Raising a lower bound with dressed operators: two C–N π bonds and two lone pairs of Cu(CN)H⁺

Cu(CN)H⁺, linear at the metal. It lies along z. Bond lengths in Å: C–N 1.17. We keep 8 electrons in 6 localized RHF/def2-SVP orbitals, and freeze the other 34. Filled in the mean field: 1 = sp(C), 2 = sp(N), 3 = πx(C–N), 4 = πy(C–N). Empty: 5 = πx*(C–N), 6 = πy*(C–N).

Let a_p and b_p remove an up and a down electron from orbital p, and E_pq = a_p†a_q + b_p†b_q. Then H = Σ h_pq E_pq + ½ Σ (pq|rs) (E_pq E_rs − δ_qr E_ps) is defined by these rounded integrals, with h_pq = h_qp and (pq|rs) = (qp|rs) = (rs|pq). Any others are set to zero. That can drop small repulsion integrals. With that and the rounding, this H is only a model of the active space. Energies are in millihartree.
h11 = −3325, h22 = −3816, h33 = −3681, h44 = −3681, h55 = −3459, h66 = −3459, h12 = 69, h35 = 203, h46 = 203
(11|11) = 563, (11|22) = 240, (11|33) = 371, (11|44) = 371, (11|55) = 400, (11|66) = 400, (22|22) = 768, (22|33) = 464, (22|44) = 464, (22|55) = 514, (22|66) = 514, (33|33) = 510, (33|44) = 469, (33|55) = 521, (33|66) = 483, (44|44) = 510, (44|55) = 483, (44|66) = 521, (55|55) = 559, (55|66) = 515, (66|66) = 559
(13|13) = 25, (14|14) = 25, (15|15) = 40, (16|16) = 40, (23|23) = 36, (24|24) = 36, (25|25) = 60, (26|26) = 60, (34|34) = 20, (35|35) = 154, (36|36) = 15, (45|45) = 15, (46|46) = 154, (56|56) = 22
(11|12) = 2, (11|35) = 109, (11|46) = 109, (22|12) = −12, (22|35) = −174, (22|46) = −174, (33|12) = −9, (33|35) = −31, (33|46) = −28, (44|12) = −9, (44|35) = −28, (44|46) = −31, (55|12) = −10, (55|35) = −39, (55|46) = −35, (66|12) = −10, (66|35) = −35, (66|46) = −39
(12|35) = 4, (12|46) = 4, (13|15) = 30, (13|23) = −3, (13|25) = −2, (14|16) = 30, (14|24) = −3, (14|26) = −2, (15|23) = 3, (15|25) = −13, (16|24) = 3, (16|26) = −13, (23|25) = −44, (24|26) = −44, (34|36) = −2, (34|45) = −2, (34|56) = 19, (35|46) = 124, (36|45) = 15, (36|56) = −2, (45|56) = −2

E₀ is the lowest energy of this finite-basis H for 8 electrons with total spin 0. ⟨H⟩ is linear in the moments γ_pq = ⟨E_pq⟩ and Γ(pq|rs) = ⟨E_pq E_rs⟩ − δ_qr γ_ps, the spin-free one- and two-electron reduced density matrices (RDMs). As H is real, we can take the state to be real, with γ_pq = γ_qp and Γ(pq|rs) = Γ(rs|pq) = Γ(qp|sr). Minimizing ⟨H⟩ over all values of the moments that meet a chosen set of necessary conditions is a semidefinite program, and gives a lower bound (the variational 2-RDM method, or bootstrap).

Our operators are the excitations E_pq, the triplet excitations M_pq = √6 b_p†a_q, the singlet pairs S_pq = b_q a_p + b_p a_q, the triplet pairs T_pq = √6 a_q a_p, the hole pairs S† and T†, and c_p = √2 a_p and c†. The square roots only clear fractions. Averaging a state over all directions of its spin leaves γ and Γ unchanged, so we always do so, for trial states too. Then γ and Γ determine the averages of our operators' products. Normal ordering gives
⟨M_pq†M_rs⟩ = 3δ_pr γ_qs − Γ(qp|rs) − 2Γ(qs|rp)
⟨S_pq†S_rs⟩ = Γ(pr|qs) + Γ(ps|qr)
For holes, add 2δ_pq w_rs + 2δ_rs w_pq − δ_ps w_rq − δ_rq w_ps to each Γ(pq|rs), where w = δ − γ.

The N-representability conditions that we impose are:
- Sum rules, two for the number of electrons and one for the total spin: Σ γ_pp = 8, Σ_r Γ(pq|rr) = 7γ_pq and Σ_r Γ(pr|rq) = −2γ_pq.
- Box bounds: 0 ≤ γ_pp ≤ 2, 0 ≤ Γ(pp|qq) ≤ 4, and any other γ is within ±1 and Γ within ±2.
- ⟨A†A⟩ ≥ 0 for each single operator A above.
- The square O†O has ⟨O†O⟩ ≥ 0 for every real combination O of the operators in a chosen basis, so that their moment matrix ⟨A†B⟩ is positive semidefinite. It has a block for each type of operator, and the constant 1 counts as type E. Complete blocks give the P (S, T), Q (S†, T†) and G (E, M) conditions.

This H is small enough to diagonalize, so we do that first. To make a trial state, we take the main kets of the exact lowest state, and optimize and round their amplitudes. This trial state, which we don't normalize, gives an upper bound. In its kets, pq creates the singlet pair a_p†b_q† + a_q†b_p†, and pp creates a_p†b_p†.
ψ = 100|11 22 33 44⟩ − 14|11 22 33 66⟩ − 14|11 22 44 55⟩ − 6|11 22 35 46⟩ + 5|11 22 55 66⟩ − 5|11 33 44 55⟩ − 5|11 33 44 66⟩ + 3|11 22 34 56⟩ − 2|11 22 33 55⟩ − 2|11 22 44 66⟩ − 2|22 33 44 55⟩ − 2|22 33 44 66⟩ + |11 33 46 55⟩ + |11 35 44 66⟩ − |12 33 44 55⟩ − |12 33 44 66⟩
Its energy is U ≈ −17511.793, and its correlation energy, counted from its first ket, is 89. The orbitals hold 2.00, 1.99, 1.93, 1.93, 0.07 and 0.07 electrons, each rounded separately. By the gap we mean U minus the lower bound, and by a gain or loss a rise or fall of the lower bound. We also solve with complete blocks beforehand, and use that bound and E₀ to judge our progress and decide when to stop.

We start with these operators in the basis:
Complete blocks: E, T†
The bound is then −17581.4.

The solver's cost grows with the size of the moment matrix, so here we add dressed operators: fixed combinations of up to 5 terms, each of which takes only one row. To find candidates, we take the matrix that each block would have if it were complete, as 1 − θ times its value at the minimizer plus θ times its value in ψ. We search it for small submatrices with a negative eigenvalue, and round the lowest eigenvectors of the most promising. There are three ways to use each: imposing only its own square, adding it to the basis as one operator, so that it can mix with the others in its block, and adding each of its terms separately. Each way includes the one before. At each step we try each candidate as one operator, and keep the one that gains most. Afterwards we compare the three ways for the winner and a random sample of the others. Choices are made before rounding, and ties or very near ties are broken arbitrarily. Gains, losses and computed bounds follow from the rounded gaps, so a very small gain or loss shows as zero. Moments, matrix entries, weights and other diagnostics are each rounded from unrounded values, so they can disagree in the last digits, or show as zero when small. Numbers are computed in floating point unless they are called proved. Proved bounds are rounded outwards, and the windows between them come from the printed numbers, as do percentages. By the minimizer we mean the optimal moments, taken near their analytic centre if they aren't unique.

The dual solution is a certificate: it writes ⟨H⟩ as the bound plus nonnegative terms, such as weighted squares. A term's slack is its value in ψ, so the slacks add up to the gap and show where the bound, or ψ, falls short. In a tight certificate, an operator's square can therefore have a large weight only if the operator nearly annihilates ψ. A certificate's split into squares isn't unique, so squares that we quote in different places can come from different splits.

Step 1. The gap is 69.6. We try 14 candidates, and show 5.
Terms with most slack, taking at most one from each block: the square of E22 − 0.95 E35 − 0.95 E46 − 3.86 + … with weight 192 has 11.
The off-diagonal moments that lower the minimizer's energy most, relative to ψ, are Γ(35|35) = −0.53 (−0.27 in ψ; coefficient 154 in ⟨H⟩, counting every term with this moment), Γ(46|46) = −0.53 (−0.27 in ψ; coefficient 154 in ⟨H⟩) and Γ(25|25) = −0.42 (−0.09 in ψ; coefficient 60 in ⟨H⟩).
The minimizer has Γ(46|46) = −0.53 (−0.27 in ψ; coefficient 154 in ⟨H⟩), Γ(44|44) = 1.82 (1.91 in ψ), γ44 = 1.91, γ66 = 0.13 and Γ(66|66) = 0. For O = S44† + 0.3 S66†,
⟨O†O⟩ = [4 − 4γ44 + 2Γ(44|44)] + 0.09[4 − 4γ66 + 2Γ(66|66)] + 1.2Γ(46|46) = 0.00 + 0.31 − 0.64 = −0.33, against 0.10 in ψ.
θ | O | ⟨O†O⟩ | in ψ | gain from its square | as one operator | as separate terms
0.7 | M35 + M46 − 0.2 M53 − 0.2 M64 | −1.6 | 0.01 | 30.7 | 30.7 | 30.8
0 | S22† + S33† + S44† + 0.5 S55† + 0.5 S66† | −3.5 | 0.65 | 14.3 | 14.3 | 36.1
0.7 | S33† + S44† + 0.9 S22† + 0.3 S55† + 0.3 S66† | −2.6 | 0.07 | 18.5 | 18.5 | 36.1
0.7 | S33† + S44† + 0.2 S55† + 0.2 S66† | −1.2 | 0.02 | 7.0 | 7.0 | 20.9
0 | S44† + 0.3 S66† | −0.33 | 0.10 | 8.1 | 8.1 | 10.1
We keep M35 + M46 − 0.2 M53 − 0.2 M64. To see why M46 and M64 go together, note that M46|11 22 33 66⟩ = −M64|11 22 33 44⟩. These kets have amplitudes −14 and 100 in ψ, so they cancel in M46 − 0.14 M64. Its square averages to 0.011 in ψ, against 0.13 for M46 alone.

Step 2. The gap is 38.9. We try 13 candidates, and show 4.
Slack in each block or other part of the certificate, leaving out any that rounds to zero: single operators 1.9, E 35.4, M 0.4, T† 1.2.
Off the diagonal, the energy is lowered most by Γ(25|25) = −0.40 (−0.09 in ψ; coefficient 60 in ⟨H⟩), Γ(26|26) = −0.40 (−0.09 in ψ; coefficient 60 in ⟨H⟩), Γ(35|35) = −0.36 (−0.27 in ψ; coefficient 154 in ⟨H⟩) and Γ(46|46) = −0.36 (−0.27 in ψ; coefficient 154 in ⟨H⟩).
The minimizer has Γ(25|25) = −0.40 (−0.09 in ψ; coefficient 60 in ⟨H⟩), Γ(26|26) = −0.40 (−0.09 in ψ; coefficient 60 in ⟨H⟩), Γ(36|36) = −0.24 (−0.04 in ψ; coefficient 15 in ⟨H⟩), Γ(22|22) = 1.90, Γ(23|23) = −0.03, Γ(33|33) = 1.90, Γ(35|35) = −0.36, Γ(55|55) = 0.06, Γ(56|56) = 0.03 and Γ(66|66) = 0.06. For O = S55 + 0.8 S66 + 0.4 S22 + 0.3 S33,
⟨O†O⟩ = 2Γ(55|55) + 1.28Γ(66|66) + 0.32Γ(22|22) + 0.18Γ(33|33) + 3.2Γ(56|56) + 1.6Γ(25|25) + 1.2Γ(35|35) + 1.28Γ(26|26) + 0.96Γ(36|36) + 0.48Γ(23|23) = 1.15 (diagonal) − 1.73 (cross terms) = −0.58, against 0.56 in ψ.
θ | O | ⟨O†O⟩ | in ψ | gain from its square | as one operator | as separate terms
0.7 | S55 + S66 + 0.2 S22 + 0.2 S33 + 0.2 S44 | −0.80 | 0.079 | 10.4 | 10.4 | 11.2
0 | S55 + 0.8 S66 + 0.4 S22 + 0.3 S33 | −0.58 | 0.56 | 4.0 | 4.0 | 6.3
0.7 | S22† + 0.6 S33† + 0.6 S44† + 0.2 S55† + 0.2 S66† | −0.91 | 0.025 | 15.2 | 15.2 | 18.0
0 | S22† + 0.2 S66† | −0.17 | 0.10 | 4.6 | 4.6 | 6.8
We keep S22† + 0.6 S33† + 0.6 S44† + 0.2 S55† + 0.2 S66†. Note that S44†|11 22 33 66⟩ = S66†|11 22 33 44⟩. These kets have amplitudes −14 and 100 in ψ, so they cancel in S44† + 0.14 S66†. Its square averages to 0.0052 in ψ, against 0.084 for S44† alone.

Step 3. The gap is 23.69. We try 15 candidates, and show 6.
Terms with most slack: the square of E16 − 0.57 E26 + 0.29 E14 + 0.16 E42 + … with weight 126 has 5.
Off the diagonal, the energy is lowered most by Γ(35|46) = −0.33 (−0.29 in ψ; coefficient 248 in ⟨H⟩), Γ(25|25) = −0.23 (−0.09 in ψ; coefficient 60 in ⟨H⟩) and Γ(26|26) = −0.23 (−0.09 in ψ; coefficient 60 in ⟨H⟩).
The minimizer has Γ(15|15) = −0.23 (−0.04 in ψ; coefficient 40 in ⟨H⟩), Γ(11|11) = 1.966 (1.998 in ψ), γ11 = 1.983, γ55 = 0.11 and Γ(55|55) = 0.04. For O = S11† + 0.1 S55†,
⟨O†O⟩ = [4 − 4γ11 + 2Γ(11|11)] + 0.01[4 − 4γ55 + 2Γ(55|55)] + 0.4Γ(15|15) = 0.000 + 0.036 − 0.092 = −0.056, against 0.026 in ψ.
θ | O | ⟨O†O⟩ | in ψ | gain from its square | as one operator | as separate terms
0.7 | M26 − 0.9 M16 − 0.1 M62 + 0.06 M61 | −0.19 | 0.019 | 0.69 | 0.69 | 1.73
0 | S55 + 0.7 S66 + 0.2 S11 + 0.2 S22 + 0.1 S33 | −0.30 | 0.25 | 1.55 | 1.55 | 1.72
0.7 | S11† + 0.8 S33† + 0.2 S55† | −0.26 | 0.023 | 0.71 | 1.13 | 5.77
0 | S11† + 0.1 S55† | −0.056 | 0.026 | 2.20 | 4.25 | 5.05
0 | S11† + 0.1 S66† | −0.056 | 0.026 | 2.20 | 4.25 | 5.05
0 | S11† + S22† + 0.2 S55† + 0.2 S66† | −0.44 | 0.14 | 5.37 | 6.60 | 8.86
We keep S11† + S22† + 0.2 S55† + 0.2 S66†. Since S22† puts an electron into the nearly full sp(N), it nearly annihilates ψ, and its square averages to only 0.020 there.

Step 4. The gap is 17.09. We try 13 candidates, and show 6.
The minimizer has Γ(23|25) = 0.026 (0.002 in ψ; coefficient −88 in ⟨H⟩) and Γ(24|26) = 0.026 (0.002 in ψ; coefficient −88 in ⟨H⟩). For A = S22†, B = S35† and C = S46†,
⟨A†A⟩ = 4 − 4γ22 + 2Γ(22|22) = 0.01
⟨A†B⟩ = 2Γ(23|25) = 0.05, ⟨B†B⟩ = 2 − γ33 − γ55 + Γ(33|55) + Γ(35|53) = 0.05
⟨A†C⟩ = 2Γ(24|26) = 0.05, ⟨B†C⟩ = Γ(34|56) + Γ(36|54) = −0.03, ⟨C†C⟩ = 2 − γ44 − γ66 + Γ(44|66) + Γ(46|64) = 0.05
So O = A − 0.6B − 0.6C has ⟨O†O⟩ = −0.10, against 0.032 in ψ.
θ | O | ⟨O†O⟩ | in ψ | gain from its square | as one operator | as separate terms
0 | M25 + 0.7 M23 + 0.5 M32 | −0.078 | 0.038 | 0.36 | 0.36 | 0.38
0.7 | M25 − 0.9 M15 + 0.1 M32 − 0.07 M52 + 0.05 M51 | −0.091 | 0.0069 | 0.21 | 0.21 | 0.41
0 | S55 + S66 + 0.2 S33 + 0.2 S44 | −0.17 | 0.064 | 0.23 | 0.23 | 0.24
0 | S55 + S66 − 0.2 S12 + 0.2 S33 + 0.2 S44 | −0.22 | 0.11 | 0.37 | 0.37 | 0.40
0 | S22† − 0.6 S35† − 0.6 S46† | −0.10 | 0.032 | 1.08 | 1.57 | 1.75
0.7 | S11† − 0.9 S22† + 0.6 S35† + 0.6 S46† | −0.22 | 0.019 | 2.72 | 2.77 | 6.49
We keep S11† − 0.9 S22† + 0.6 S35† + 0.6 S46†. Since S11† puts an electron into the nearly full sp(C), it nearly annihilates ψ, and its square averages to only 0.0030 there.

Step 5. The gap is 14.32. We try 13 candidates, and show 6.
Slack by part: single operators 0.2, E 7.6, M 0.4, S† 4.4, T† 1.7.
Terms with most slack: the square of S22† + 0.72 S11† + 0.34 S33† + 0.34 S44† + … with weight 42 has 4.1; the square of E22 − 0.83 E35 − 0.83 E46 − 3.87 + … with weight 263 has 1.7.
Off the diagonal, the energy is lowered most by Γ(35|46) = −0.33 (−0.29 in ψ; coefficient 248 in ⟨H⟩), Γ(15|15) = −0.10 (−0.04 in ψ; coefficient 40 in ⟨H⟩), Γ(16|16) = −0.10 (−0.04 in ψ; coefficient 40 in ⟨H⟩) and Γ(15|25) = 0.08 (0.02 in ψ; coefficient −26 in ⟨H⟩).
The minimizer has Γ(15|25) = 0.08 (0.02 in ψ; coefficient −26 in ⟨H⟩) and Γ(15|15) = −0.10 (−0.04 in ψ; coefficient 40 in ⟨H⟩). For A = M15, B = M25, C = M51 and D = M52,
⟨A†A⟩ = 3γ55 − 2Γ(11|55) − Γ(15|51) = 0.003
⟨A†B⟩ = −2Γ(12|55) − Γ(15|52) = 0.014, ⟨B†B⟩ = 3γ55 − 2Γ(22|55) − Γ(25|52) = 0.020
⟨A†C⟩ = −3Γ(15|15) = 0.29, ⟨B†C⟩ = −3Γ(15|25) = −0.24, ⟨C†C⟩ = 3γ11 − 2Γ(11|55) − Γ(15|51) = 5.78
⟨A†D⟩ = −3Γ(15|25) = −0.24, ⟨B†D⟩ = −3Γ(25|25) = 0.33, ⟨C†D⟩ = 3γ12 − 2Γ(12|55) − Γ(15|52) = 0.02, ⟨D†D⟩ = 3γ22 − 2Γ(22|55) − Γ(25|52) = 5.78
So O = A − 0.9B − 0.1C + 0.1D has ⟨O†O⟩ = −0.10, against 0.045 in ψ.
θ | O | ⟨O†O⟩ | in ψ | gain from its square | as one operator | as separate terms
0 | M15 − 0.9 M25 − 0.1 M51 + 0.1 M52 | −0.10 | 0.045 | 0.44 | 0.44 | 0.71
0.7 | M15 − 0.8 M25 + 0.06 M52 − 0.04 M51 | −0.075 | 0.0034 | 0.59 | 0.59 | 0.71
0 | S55 + S66 + 0.2 S33 + 0.2 S44 | −0.044 | 0.064 | 0.07 | 0.07 | 0.12
0 | S55 + S66 − 0.2 S12 + 0.2 S33 + 0.2 S44 | −0.093 | 0.11 | 0.22 | 0.22 | 0.38
0.7 | S12† − 0.7 S33† − 0.7 S44† − 0.13 S55† − 0.1 S66† | −0.11 | 0.005 | 0.61 | 1.88 | 5.47
0 | S11† + 0.05 S55† | −0.010 | 0.0051 | 0.41 | 2.40 | 3.20
We keep S11† + 0.05 S55†.

Step 6. The gap is 11.92. We try 13 candidates, and show 6.
The minimizer has Γ(26|26) = −0.15 (−0.09 in ψ; coefficient 60 in ⟨H⟩) and Γ(16|26) = 0.08 (0.02 in ψ; coefficient −26 in ⟨H⟩). For A = M26, B = M16 and C = M62,
⟨A†A⟩ = 3γ66 − 2Γ(22|66) − Γ(26|62) = 0.02
⟨A†B⟩ = −2Γ(12|66) − Γ(16|62) = 0.017, ⟨B†B⟩ = 3γ66 − 2Γ(11|66) − Γ(16|61) = 0.00
⟨A†C⟩ = −3Γ(26|26) = 0.45, ⟨B†C⟩ = −3Γ(16|26) = −0.24, ⟨C†C⟩ = 3γ22 − 2Γ(22|66) − Γ(26|62) = 5.75
So O = A − 0.9B − 0.1C has ⟨O†O⟩ = −0.086, against 0.017 in ψ.
θ | O | ⟨O†O⟩ | in ψ | gain from its square | as one operator | as separate terms
0 | M26 − 0.9 M16 − 0.1 M62 | −0.086 | 0.017 | 0.32 | 0.32 | 0.33
0.7 | M16 − M26 + 0.1 M62 − 0.05 M61 | −0.13 | 0.015 | 0.57 | 0.57 | 0.61
0 | S66 + 0.6 S55 + 0.2 S44 + 0.1 S22 + 0.1 S33 | −0.10 | 0.024 | 0.45 | 0.45 | 0.71
0.7 | S12† − 0.7 S33† − 0.7 S44† − 0.13 S55† − 0.1 S66† | −0.11 | 0.005 | 0.66 | 1.23 | 3.07
0 | S12† − S44† − 0.2 S66† | −0.086 | 0.015 | 0.17 | 0.64 | 1.82
0 | S12† − 0.05 S55† | −0.0095 | 0.0065 | 0.30 | 1.09 | 2.33
We keep S12† − 0.7 S33† − 0.7 S44† − 0.13 S55† − 0.1 S66†. Note that S33†|11 22 44 55⟩ = S55†|11 22 33 44⟩. These kets have amplitudes −14 and 100 in ψ, so they cancel in S33† + 0.14 S55†. Its square averages to 0.0052 in ψ, against 0.084 for S33† alone.

Step 7. The gap is 10.69. We try 14 candidates, and show 5.
Slack by part: single operators 0.1, E 6.6, M 0.4, S† 2.4, T† 1.2.
The minimizer has Γ(26|26) = −0.15 (−0.09 in ψ; coefficient 60 in ⟨H⟩) and Γ(23|23) = 0.024 (0.015 in ψ; coefficient 36 in ⟨H⟩). For A = S22†, B = S33† and C = S66†,
⟨A†A⟩ = 4 − 4γ22 + 2Γ(22|22) = 0.022
⟨A†B⟩ = 2Γ(23|23) = 0.048, ⟨B†B⟩ = 4 − 4γ33 + 2Γ(33|33) = 0.08
⟨A†C⟩ = 2Γ(26|26) = −0.30, ⟨B†C⟩ = 2Γ(36|36) = −0.11, ⟨C†C⟩ = 4 − 4γ66 + 2Γ(66|66) = 3.77
So O = A − 0.4B + 0.1C has ⟨O†O⟩ = −0.017, against 0.017 in ψ.
θ | O | ⟨O†O⟩ | in ψ | gain from its square | as one operator | as separate terms
0 | S66 + 0.6 S55 + 0.1 S22 + 0.1 S33 + 0.1 S44 | −0.10 | 0.028 | 0.43 | 0.43 | 0.51
0.7 | S66 + 0.14 S44 + 0.05 S22 + 0.03 S11 | −0.047 | 0.0087 | 0.10 | 0.10 | 0.12
0 | S22† + 0.7 S11† + 0.7 S44† − 0.6 S33† + 0.2 S66† | −0.082 | 0.016 | 0.14 | 0.19 | 1.84
0 | S22† − 0.4 S33† + 0.1 S66† | −0.017 | 0.017 | 0.07 | 0.47 | 1.84
0.7 | S22† + 0.6 S44† − 0.4 S33† + 0.13 S66† | −0.037 | 0.0043 | 0.07 | 0.18 | 1.84
We keep S22† − 0.4 S33† + 0.1 S66†. Note that S22†|11 33 44 66⟩ = S66†|11 22 33 44⟩. These kets have amplitudes −5 and 100 in ψ, so they cancel in S22† + 0.05 S66†. Its square averages to 0.011 in ψ, against 0.020 for S22† alone.

Step 8. The gap is 10.22. We try 10 candidates, and show 6.
Off the diagonal, the energy is lowered most by Γ(35|46) = −0.33 (−0.29 in ψ; coefficient 248 in ⟨H⟩), Γ(26|26) = −0.13 (−0.09 in ψ; coefficient 60 in ⟨H⟩), Γ(35|35) = −0.288 (−0.274 in ψ; coefficient 154 in ⟨H⟩) and Γ(16|16) = −0.09 (−0.04 in ψ; coefficient 40 in ⟨H⟩).
The minimizer has Γ(56|56) = −0.010 (0.016 in ψ; coefficient 22 in ⟨H⟩), Γ(55|55) = 0.029 (0.048 in ψ), Γ(36|36) = −0.09 (−0.04 in ψ; coefficient 15 in ⟨H⟩), Γ(33|33) = 1.91, Γ(35|35) = −0.288 and Γ(66|66) = 0.05. For O = S55 + 0.4 S66 + 0.2 S33,
⟨O†O⟩ = 2Γ(55|55) + 0.32Γ(66|66) + 0.08Γ(33|33) + 1.6Γ(56|56) + 0.8Γ(35|35) + 0.32Γ(36|36) = 0.058 + 0.016 + 0.153 − 0.016 − 0.230 − 0.029 = −0.048, against 0.059 in ψ.
θ | O | ⟨O†O⟩ | in ψ | gain from its square | as one operator | as separate terms
0 | M35 − 0.15 M53 | −0.047 | 0.011 | 0.11 | 0.15 | 0.24
0.7 | M35 − 0.15 M53 − 0.03 M64 | −0.050 | 0.0058 | 0.14 | 0.14 | 0.27
0 | S55 + 0.4 S66 + 0.2 S33 | −0.048 | 0.059 | 0.18 | 0.18 | 0.22
0.7 | S55 + 0.7 S66 + 0.2 S33 + 0.1 S44 + 0.08 S22 | −0.12 | 0.024 | 0.67 | 0.67 | 0.77
0.7 | S33† + 0.6 S22† − 0.4 S44† + 0.2 S55† | −0.067 | 0.010 | 0.27 | 0.85 | 1.37
0.7 | S33† + 0.15 S55† + 0.03 S66† | −0.035 | 0.0043 | 0.13 | 0.81 | 1.37
We keep S33† + 0.6 S22† − 0.4 S44† + 0.2 S55†.

Step 9. The gap is 9.37. We try 12 candidates, and show 6.
Terms with most slack: the square of E22 − 0.84 E35 − 0.83 E46 − 3.85 + … with weight 259 has 1.9; the square of S11† + 0.98 S22† + 0.32 S44† + 0.29 S33† + … with weight 59 has 1.3.
For A = M22 and B = M21,
⟨A†A⟩ = 3γ22 − 3Γ(22|22) = 0
⟨A†B⟩ = 3γ12 − 3Γ(12|22) = 0.016, ⟨B†B⟩ = 3γ11 − 2Γ(11|22) − Γ(12|21) = 0.048
So O = A − 0.3B has ⟨O†O⟩ = −0.0053, against 0.00048 in ψ.
θ | O | ⟨O†O⟩ | in ψ | gain from its square | as one operator | as separate terms
0.7 | M12 − 0.7 M11 − 0.7 M22 + 0.5 M21 | −0.035 | 0.0008 | 0.62 | 1.23 | 2.22
0.7 | M12 − 0.6 M11 + 0.3 M21 | −0.018 | 0.0002 | 0.47 | 0.54 | 0.65
0 | M22 − 0.3 M21 | −0.0053 | 0.00048 | 0.16 | 0.87 | 1.13
0 | S11† + 0.8 S33† + 0.15 S55† + 0.1 S66† | −0.020 | 0.019 | 0.11 | 0.52 | 0.52
0 | S24† − 0.8 S26† | −0.016 | 0.0019 | 0.13 | 0.13 | 0.17
0.7 | S24† − 0.6 S26† − 0.2 S14† | −0.013 | 0.0009 | 0.07 | 0.07 | 0.19
We keep M12 − 0.7 M11 − 0.7 M22 + 0.5 M21.

Step 10. The gap is 8.14. We try 12 candidates, and show 6.
The minimizer has Γ(56|56) = −0.011 (0.016 in ψ; coefficient 22 in ⟨H⟩), Γ(36|36) = −0.09 (−0.04 in ψ; coefficient 15 in ⟨H⟩), Γ(33|33) = 1.91, Γ(34|34) = 0.02, Γ(35|35) = −0.28, Γ(44|44) = 1.91, Γ(45|45) = −0.05, Γ(46|46) = −0.29, Γ(55|55) = 0.043 and Γ(66|66) = 0.039. For O = S66 + 0.8 S55 + 0.2 S33 + 0.2 S44,
⟨O†O⟩ = 2Γ(66|66) + 1.28Γ(55|55) + 0.08Γ(33|33) + 0.08Γ(44|44) + 3.2Γ(56|56) + 0.8Γ(36|36) + 0.8Γ(46|46) + 0.64Γ(35|35) + 0.64Γ(45|45) + 0.16Γ(34|34) = 0.439 (diagonal) − 0.547 (cross terms) = −0.108, against 0.066 in ψ.
θ | O | ⟨O†O⟩ | in ψ | gain from its square | as one operator | as separate terms
0.7 | M11 − 0.5 M12 | −0.0066 | 0 | 0.04 | 0.25 | 0.29
0 | S66 + 0.8 S55 + 0.2 S33 + 0.2 S44 | −0.11 | 0.066 | 0.49 | 0.49 | 0.68
0.7 | S66 + 0.9 S55 + 0.2 S44 + 0.16 S33 + 0.1 S22 | −0.17 | 0.026 | 0.98 | 0.98 | 1.14
0 | S33† + 0.6 S11† + 0.4 S12† + 0.16 S55† + 0.1 S66† | −0.021 | 0.024 | 0.10 | 0.45 | 0.45
0 | S34† + 0.1 S56† | −0.010 | 0.0034 | 0.18 | 0.18 | 0.24
0.7 | S13† + 0.7 S23† − 0.5 S25† + 0.4 S15† | −0.021 | 0.0013 | 0.02 | 0.02 | 0.21
We keep S66 + 0.9 S55 + 0.2 S44 + 0.16 S33 + 0.1 S22. Note that S55|11 22 44 55⟩ = S33|11 22 33 44⟩. These kets have amplitudes −14 and 100 in ψ, so they cancel in S55 + 0.14 S33. Its square averages to 0.018 in ψ, against 0.10 for S55 alone.

Step 11. The gap is 7.16. We try 13 candidates, and show 6.
The minimizer has Γ(11|35) = −0.015 (−0.002 in ψ; coefficient 218 in ⟨H⟩). For A = S13† and B = S15†,
⟨A†A⟩ = 2 − γ11 − γ33 + Γ(11|33) + Γ(13|31) = 0
⟨A†B⟩ = −γ35 + Γ(11|35) + Γ(13|51) = −0.0050, ⟨B†B⟩ = 2 − γ11 − γ55 + Γ(11|55) + Γ(15|51) = 0.001
So O = A + 0.9B has ⟨O†O⟩ = −0.0082, against 0.00075 in ψ.
θ | O | ⟨O†O⟩ | in ψ | gain from its square | as one operator | as separate terms
0.7 | M16 + 0.4 M26 + 0.2 M24 + 0.1 M42 − 0.03 M61 | −0.021 | 0.0025 | 0.07 | 0.07 | 0.10
0.7 | M16 + 0.3 M26 − 0.03 M61 | −0.013 | 0.0014 | 0.04 | 0.04 | 0.06
0 | M22 + 0.7 M35 + 0.7 M46 − 0.13 M53 − 0.13 M64 | −0.025 | 0.0049 | 0.96 | 1.07 | 1.08
0 | S66 + 0.9 S55 + 0.15 S33 + 0.14 S44 + 0.1 S22 | −0.015 | 0.021 | 0.16 | 0.16 | 0.16
0.7 | S11† + 0.8 S33† + 0.8 S44† + 0.16 S66† + 0.15 S55† | −0.031 | 0.0034 | 0.23 | 0.55 | 0.55
0 | S13† + 0.9 S15† | −0.0082 | 0.00075 | 0.15 | 0.15 | 0.16
We keep M22 + 0.7 M35 + 0.7 M46 − 0.13 M53 − 0.13 M64.

Step 12. The gap is 6.09. We try 13 candidates, and show 5.
The minimizer has Γ(16|16) = −0.10 (−0.04 in ψ; coefficient 40 in ⟨H⟩) and Γ(44|44) = 1.900 (1.911 in ψ). For A = S44†, B = S11† and C = S66†,
⟨A†A⟩ = 4 − 4γ44 + 2Γ(44|44) = 0.085
⟨A†B⟩ = 2Γ(14|14) = 0.023, ⟨B†B⟩ = 4 − 4γ11 + 2Γ(11|11) = 0.011
⟨A†C⟩ = 2Γ(46|46) = −0.577, ⟨B†C⟩ = 2Γ(16|16) = −0.194, ⟨C†C⟩ = 4 − 4γ66 + 2Γ(66|66) = 3.78
So O = A + 0.7B + 0.2C has ⟨O†O⟩ = −0.011, against 0.015 in ψ.
θ | O | ⟨O†O⟩ | in ψ | gain from its square | as one operator | as separate terms
0 | M36 − 0.1 M54 | −0.0053 | 0.013 | 0.01 | 0.01 | 0.01
0 | M11 + 0.3 M21 | −0.0039 | 0.00048 | 0.07 | 0.11 | 0.22
0 | S66 + 0.6 S55 + 0.15 S44 + 0.1 S33 + 0.08 S22 | −0.010 | 0.014 | 0.05 | 0.08 | 0.12
0 | S11† + S33† + S44† + 0.2 S55† + 0.2 S66† | −0.034 | 0.0072 | 0.20 | 0.39 | 0.39
0 | S44† + 0.7 S11† + 0.2 S66† | −0.011 | 0.015 | 0.02 | 0.39 | 0.39
We keep S11† + S33† + S44† + 0.2 S55† + 0.2 S66†.

Step 13. The gap is 5.70. We try 10 candidates, and show 4.
Slack by part: single operators 0.2, E 3.7, M 0.3, S 0.2, S† 1.0, T† 0.3.
Terms with most slack: the square of E22 − 0.98 E35 − 0.98 E46 − 4.37 + … with weight 192 has 1.6; the square of S11† − 0.66 S12† + 0.65 S22† + 0.09 S55† + … with weight 113 has 0.8.
The minimizer has Γ(11|12) = 0.0042 (0.0019 in ψ; coefficient 4 in ⟨H⟩). For A = M11 and B = M21,
⟨A†A⟩ = 3γ11 − 3Γ(11|11) = 0
⟨A†B⟩ = −3Γ(11|12) = −0.013, ⟨B†B⟩ = 3γ11 − 2Γ(11|22) − Γ(12|21) = 0.032
So O = A + 0.3B has ⟨O†O⟩ = −0.0049, against 0.00048 in ψ.
θ | O | ⟨O†O⟩ | in ψ | gain from its square | as one operator | as separate terms
0.7 | M11 + 0.2 M21 | −0.0038 | 0.00009 | 0.21 | 0.43 | 0.54
0 | M11 + 0.3 M21 | −0.0049 | 0.00048 | 0.31 | 0.41 | 0.54
0.7 | M11 + 0.2 M22 − 0.1 M12 + 0.1 M21 | −0.0040 | 0.00003 | 0.27 | 0.45 | 0.57
0 | M11 − 0.4 M12 | −0.0037 | 0.00004 | 0.22 | 0.36 | 0.53
We keep M11 + 0.2 M22 − 0.1 M12 + 0.1 M21.

Step 14. The gap is 5.25. We try 9 candidates, and show 4.
θ | O | ⟨O†O⟩ | in ψ | gain from its square | as one operator | as separate terms
0 | M45 − 0.1 M63 | −0.012 | 0.013 | 0.02 | 0.02 | 0.02
0 | M22 − 0.3 M21 − 0.1 M55 − 0.1 M66 | −0.0037 | 0.0013 | 0.15 | 0.17 | 0.24
0 | S55 + 0.7 S66 + 0.16 S33 + 0.1 S44 + 0.09 S22 | −0.0070 | 0.017 | 0.02 | 0.06 | 0.07
0.7 | S34† + 0.13 S56† | −0.012 | 0.0024 | 0.12 | 0.12 | 0.13
We keep M22 − 0.3 M21 − 0.1 M55 − 0.1 M66.

With 14 dressed operators, the bound is −17516.87 and the gap is 5.08. We stop here, because the gap meets our target of 5.23. We did try 8 more candidates, which would have gained up to 0.11, but we leave them out. The operators' squares alone would leave a gap of 14.00, and their separate terms (24 operators) would leave 4.95.
For comparison, a greedy search with up to 14 plain operators picks these, with the gap after each: M35, M46, M53 and M64 → 38.8; S22†, S55† and S66† → 25.27; S11† → 20.39; S33† and S44† → 14.83; S35† and S46† → 10.49; S12† → 8.76; M22 → 7.71.

Completing every block, which gives all of P, Q and G, would leave a gap of 4.43. Adding the T1 and T2 conditions as well, ⟨O†O + OO†⟩ ≥ 0 for every cubic O, would leave 1.410.

The sum-of-squares certificate for the conditions that we chose, rounded to rational numbers and verified in exact arithmetic, proves E₀ ≥ −17516.88. These are some of its main squares:
weight | operator | slack
237 | E46 − 0.79 E22 + 0.56 E35 + 3.29 + … | 1.3
163 | E35 − 0.5 E22 − 0.34 E55 + 2.07 + … | 0.8
117 | S22† + 0.92 S11† − 0.61 S12† + 0.1 S55† + … | 0.6
91 | S22† − 0.87 S11† + 0.53 S12† − 0.17 S35† + … | 0.1
43 | E43 + 0.98 E65 − 0.3 E45 − 0.27 E34 + … | 0.2
13 | E44 + 0.95 E66 − 0.9 E33 − 0.88 E55 + … | 0.4

With the trial state, we have proved −17516.88 ≤ E₀ ≤ −17511.79, a window of 5.09, or 5.7% of ψ's correlation energy. Our earlier diagonalization gave E₀ ≈ −17512.33, so the lower bound is off by 4.55 and the upper by 0.54.